Magnetization steps of spins 1/2 on a ring of 20 with third-neighbour bonds

All 20 sites have spin s = 1/2. H = Σ J Sᵢ·Sⱼ over 40 bonds:
J = 1 on the path 1–2–…–20, 1–4, 1–18, 1–20, 2–5, 2–19, 3–6, 3–20, 4–7, 5–8, 6–9, 7–10, 8–11, 9–12, 10–13, 11–14, 12–15, 13–16, 14–17, 15–18, 16–19, 17–20
Bound the lowest energy E(S) of each total spin. With M the total Sᶻ, which M are provably the ground state's in H − hM?

Bounds on E(S) are rounded outwards (lower ones down, upper ones up). Gaps, steps and percentages come from the printed numbers.

The polarized state has E(10) = 40×0.25 = 10. A magnon Σ uᵢS⁻ᵢ lowers this by ε if εuᵢ = Σⱼ J sⱼ(uᵢ − uⱼ). Here Σⱼ J sⱼ is 2 on every site, which leads to ε(ε − 3/2)⁴(ε − 2)²(ε − 5/2)⁴(ε − 4)(ε⁴ − 8ε³ + (43/2)ε² − 22ε + 101/16)² = 0. The largest ε is 4. Magnons are bosons whose hard cores and SᶻSᶻ repulsion (J > 0) only raise the energy, so E(10 − k) ≥ 10 − 4k, and ε is the saturation field. A mode with this ε has u = 1 on {1,3,5,7,9,11,13,15,17,19} and −1 on {2,4,6,8,10,12,14,16,18,20}.

For S = 3, split H − 2M into solvable pieces and their symmetry images, whose minima add up to a lower bound. S(A) sums the spins on the sites A, and a ⊗ b → c gives the sizes of two spins and of their sum. M′ is a piece's own M:
  0.5 S(1,3)·S(4,20) − 0.5M′ is least at 1 ⊗ 1 → 0: 0.5×(−2) − 0.5×0 = −1 [20 images]
Bonds in several pieces get their full J: 2×0.5 = 1 on 1–2, 1–4 (and bonds equivalent by symmetry). The pieces' fields total 4×0.5 = 2 on every site. The sum is −20×1 = −20, so at M = S, E(S) ≥ −20 + 2S.

A moment bound minimizes ⟨H⟩ requiring only ⟨O†O⟩ ≥ 0 for spin polynomials O of a given degree (at degree 3, scalars and vectors on connected sites), and that S² acts as S(S+1) in the moments used. From degree 2 it also uses two facts about a sector's lowest state: ⟨[H, Sᵢ·Sⱼ×Sₖ]⟩ = 0, and ⟨[O, [H, O]]⟩ ≥ 0 for O = Σ c Sᵢ·Sⱼ. At S = 3 the sizes are 10 (<0.1 s), 440 (2 s) and 2192 (16 s) moments. Certified bounds on E(S), with the pieces retuned for each S:
S | multiplets | magnons ≥ | pieces ≥ | degree 1 ≥ | degree 2 ≥ | degree 3 ≥ | trial ≤
9 | 19 | 6.000 | 6.000 | −12.001 | 5.999 | 5.999 | 6.000
8 | 170 | 2.000 | 2.000 | −15.601 | 2.137 | 2.187 | 2.219
7 | 950 | −2.000 | −2.000 | −18.801 | −1.409 | −1.288 | −1.224
6 | 3705 | −6.000 | −6.000 | −21.601 | −4.553 | −4.380 | −4.292
5 | 10,659 | −10.000 | −9.375 | −24.001 | −7.259 | −7.078 | −6.973
4 | 23,256 | −14.000 | −12.000 | −26.001 | −9.532 | −9.367 | −9.250
3 | 38,760 | −18.000 | −14.000 | −27.601 | −11.367 | −11.232 | −11.107
2 | 48,450 | −22.000 | −15.000 | −28.801 | −12.750 | −12.653 | −12.532
1 | 41,990 | −26.000 | −15.000 | −29.601 | −13.673 | −13.601 | −13.509
0 | 16,796 | −30.000 | −15.000 | −30.001 | −14.112 | −14.035 | −13.990

Relative to the spectrum's width, about 10 + 13.99 = 23.99, the worst gaps to the trial energies are 67% for magnons (at S = 0), 12% for pieces (at S = 3), 75% for degree 1 (at S = 9), 1.2% for degree 2 (at S = 5) and 0.52% for degree 3 (at S = 3).

M = S is lowest wherever its trial energy − hS is below the lower bound − hS′ of every other spin S′. That proves these steps below saturation:
  M = 0 between h = 0 and −13.601 + 13.99 = 0.389
  M = 1 between h = −13.509 + 14.035 = 0.526 and −12.653 + 13.509 = 0.856
  M = 2 between h = −12.532 + 13.601 = 1.069 and −11.232 + 12.532 = 1.3
  M = 3 between h = −11.107 + 12.653 = 1.546 and −9.367 + 11.107 = 1.74
  M = 4 between h = −9.25 + 11.232 = 1.982 and −7.078 + 9.25 = 2.172
  M = 5 between h = −6.973 + 9.367 = 2.394 and −4.38 + 6.973 = 2.593
  M = 6 between h = −4.292 + 7.078 = 2.786 and −1.288 + 4.292 = 3.004
  M = 7 between h = −1.224 + 4.38 = 3.156 and 2.187 + 1.224 = 3.411
  M = 8 between h = 2.219 + 1.288 = 3.507 and 6 − 2.219 = 3.781
  M = 9 between h = 6 − 2.187 = 3.813 and 10 − 6 = 4
The widest of these, at M = 0, spans 9.7% of the saturation field. The graph is bipartite, so Lieb–Mattis gives S = 0 at h = 0 without any numerics.